Order of two Bloch levels at X in a tetragonal lattice with space group P4/mmm

A particle in the infinite continuum has H = −∇² + V, with

V = 0.05 C₁ − 0.05 C₂ − 0.05 C₃
C₁ = cos z
C₂ = cos 2z
C₃ = cos x cos z + cos y cos z

The coordinates are the phases bᵢ·r of the cell's reciprocal basis, so ∇² = ∂x² + ∂y² + 0.25∂z², with energies in units of ħ²b₁²/2m. Reciprocal vectors G = (h, j, l) have integer entries, and |G|² = h² + j² + 0.25l².

At Bloch vector k = (1/2, 0, 0), sector A is even under (x, y, z) → (−x, y, z), (x, −y, z) and (−x, −y, −z). Sector B is even under (x, −y, z) and (x, y, −z), and odd under (−x, y, z). Bound their lowest levels, E_A and E_B, and Δ = E_B − E_A.

Bounds are rounded outwards (lower ones down, upper ones up). Percentages, and bounds on Δ for this V, come from the printed numbers.

Term by term, V ≥ v = −(0.05×1 + 0.05×1 + 0.05×2) = −0.2.

Sector A has symmetrized waves of kinetic energy 0.25, 0.5, 1.25, …, of which ten are needed.

function | kinetic energy t | mean square
f₁ = cos(x/2) | 0.25 | 1/2
f₂ = cos(x/2) cos z | 0.5 | 1/4
f₃ = cos(x/2) cos y | 1.25 | 1/4
f₄ = cos(x/2) cos 2z | 1.25 | 1/4
f₅ = cos(x/2) cos y cos z | 1.5 | 1/8
f₆ = cos(3x/2) | 2.25 | 1/2
f₇ = cos(x/2) cos y cos 2z | 2.25 | 1/8
f₈ = cos(3x/2) cos z | 2.5 | 1/4
f₉ = cos(x/2) cos 3z | 2.5 | 1/4
f₁₀ = cos(3x/2) cos 2z | 3.25 | 1/4

C₁f₁ = f₂
C₂f₁ = f₄
C₃f₁ = (1/2) f₂ + f₅ + (1/2) f₈
Vf₁ = 0.025 f₂ − 0.05 f₄ − 0.05 f₅ − 0.025 f₈
C₁f₂ = (1/2) f₁ + (1/2) f₄
C₂f₂ = (1/2) f₂ + (1/2) f₉
C₃f₂ = (1/4) f₁ + (1/2) f₃ + (1/4) f₄ + (1/4) f₆ + (1/2) f₇ + (1/4) f₁₀
Vf₂ = 0.0125 f₁ − 0.025 f₂ − 0.025 f₃ + 0.0125 f₄ − 0.0125 f₆ − 0.025 f₇ − 0.025 f₉ − 0.0125 f₁₀

So f₁ has energy θ = 0.25, and squared couplings (after normalization) w₂ = 0.025²/2 = 0.0003125, w₄ = 0.05²/2 = 0.00125, w₅ = 0.05²/4 = 0.000625 and w₈ = 0.025²/2 = 0.0003125. Orthogonal to f₁ and f₂, H ≥ t + v ≥ 1.25 − 0.2 = 1.05. So E = 0.2462 is a lower bound if the Schur complement of H − E on f₁ and f₂ is nonnegative. Each other function lowers that by at most the product of its couplings over t + v − E, which leaves 1/2 × [[a, b], [b, c]], with
a = 0.0038 − 0.00125/0.8038 − 0.000625/1.0538 − 0.0003125/2.0538 ≥ 0.00149
c = 0.1144 − (1/2560)/0.8038 − 0.0003125/1.8038 − 0.0003125/2.0538 − (1/12800)/2.8038 ≥ 0.11356
|b| = |0.0125 + 0.0003125/0.8038| ≤ 0.01289
As a > 0 and ac ≥ b², E_A ≥ 0.2462. From above, f₁ + u f₂ has energy (0.25 + 0.025 u + 0.2375 u²)/(1 + 0.5 u²), and u = −0.11 gives E_A ≤ 0.2487.

Sector B starts at t = 0.25, 0.5, 1.25, …, of which ten are needed.

function | t | mean square
g₁ = sin(x/2) | 0.25 | 1/2
g₂ = sin(x/2) cos z | 0.5 | 1/4
g₃ = sin(x/2) cos y | 1.25 | 1/4
g₄ = sin(x/2) cos 2z | 1.25 | 1/4
g₅ = sin(x/2) cos y cos z | 1.5 | 1/8
g₆ = sin(3x/2) | 2.25 | 1/2
g₇ = sin(x/2) cos y cos 2z | 2.25 | 1/8
g₈ = sin(3x/2) cos z | 2.5 | 1/4
g₉ = sin(x/2) cos 3z | 2.5 | 1/4
g₁₀ = sin(3x/2) cos 2z | 3.25 | 1/4

C₁g₁ = g₂
C₂g₁ = g₄
C₃g₁ = −(1/2) g₂ + g₅ + (1/2) g₈
Vg₁ = 0.075 g₂ − 0.05 g₄ − 0.05 g₅ − 0.025 g₈
C₁g₂ = (1/2) g₁ + (1/2) g₄
C₂g₂ = (1/2) g₂ + (1/2) g₉
C₃g₂ = −(1/4) g₁ + (1/2) g₃ − (1/4) g₄ + (1/4) g₆ + (1/2) g₇ + (1/4) g₁₀
Vg₂ = 0.0375 g₁ − 0.025 g₂ − 0.025 g₃ + 0.0375 g₄ − 0.0125 g₆ − 0.025 g₇ − 0.025 g₉ − 0.0125 g₁₀

Here θ = 0.25, and w₂ = 0.075²/2 = 0.0028125, w₄ = 0.05²/2 = 0.00125, w₅ = 0.05²/4 = 0.000625 and w₈ = 0.025²/2 = 0.0003125. Keeping g₁ and g₂, with E = 0.235 below 1.25 − 0.2:
a = 0.015 − 0.00125/0.815 − 0.000625/1.065 − 0.0003125/2.065 ≥ 0.01272
c = 0.12 − (13/12800)/0.815 − 0.0003125/1.815 − 0.0003125/2.065 − (1/12800)/2.815 ≥ 0.1184
|b| = |0.0375 + 0.0009375/0.815| ≤ 0.03866
As a > 0 and ac ≥ b², E_B ≥ 0.235. From above, g₁ + u g₂ has energy (0.25 + 0.075 u + 0.2375 u²)/(1 + 0.5 u²), and u = −0.32 gives E_B ≤ 0.2382.

So far −0.0137 ≤ Δ ≤ −0.008, which already puts B lower. Now let P project on a sector's n functions of least kinetic energy, listed above or not. Ritz's upper bound ignores the rest. Schur's lower bound keeps the couplings to them, but lowers V to −0.2 among them. Aronszajn's lowers W = V + 0.2 ≥ 0 to WP(PWP)⁻¹PW, and also bounds the second level, which Temple's inequality needs.

sector | n | Ritz (upper) | Schur | Aronszajn | Temple | (upper − best lower)/splitting | time
A | 1 | 0.2500 | 0.2422 | 0.2425 | 0.2059 | 68% | 5 ms
A | 4 | 0.24731 | 0.24652 | 0.24652 | 0.24293 | 7.2% | 5 ms
A | 9 | 0.2466217 | 0.2466201 | 0.2466201 | 0.2465999 | 0.014% | 4 ms
A | 20 | 0.24662022 | 0.24662021 | 0.24662021 | 0.24662006 | 9.1×10⁻⁵% | 6 ms
B | 1 | 0.250 | 0.214 | 0.218 | 0.196 | 290% | 5 ms
B | 4 | 0.23630 | 0.23548 | 0.23550 | 0.23204 | 7.2% | 4 ms
B | 9 | 0.2355858 | 0.2355809 | 0.2355810 | 0.2355283 | 0.043% | 5 ms
B | 20 | 0.23558127 | 0.23558125 | 0.23558125 | 0.23558105 | 0.00018% | 6 ms

Hence −0.01103897 ≤ Δ ≤ −0.01103894, and B is lower. Among all the levels at this k (uncertified), E_A is band 2 and E_B is band 1.

First-order perturbation theory gives Δ = 0, missing the splitting. Second order gives 0.25 − 0.0003125/0.25 − 0.00125/1 − 0.000625/1.25 − 0.0003125/2.25 ≈ 0.24686 for A, which is provably too high, by about 2.2% of |Δ|. For B it gives 0.25 − 0.0028125/0.25 − 0.00125/1 − 0.000625/1.25 − 0.0003125/2.25 ≈ 0.23686, which is provably too high, by about 12% of |Δ|.

By Hellmann–Feynman, ⟨C⟩ is a level's slope in that term's amplitude. Every term has mean 0 in f₁ and g₁. The means in the converged states are uncertified, and the last column is proved.

term | mean in state A | in state B | Δ without the term
C₁ | −0.12 | −0.32 | [−0.000001, 0.000001]
C₂ | 0.06 | 0.08 | [−0.00963, −0.00962]
C₃ | −0.03 | 0.19 | [−0.000001, 0.000001]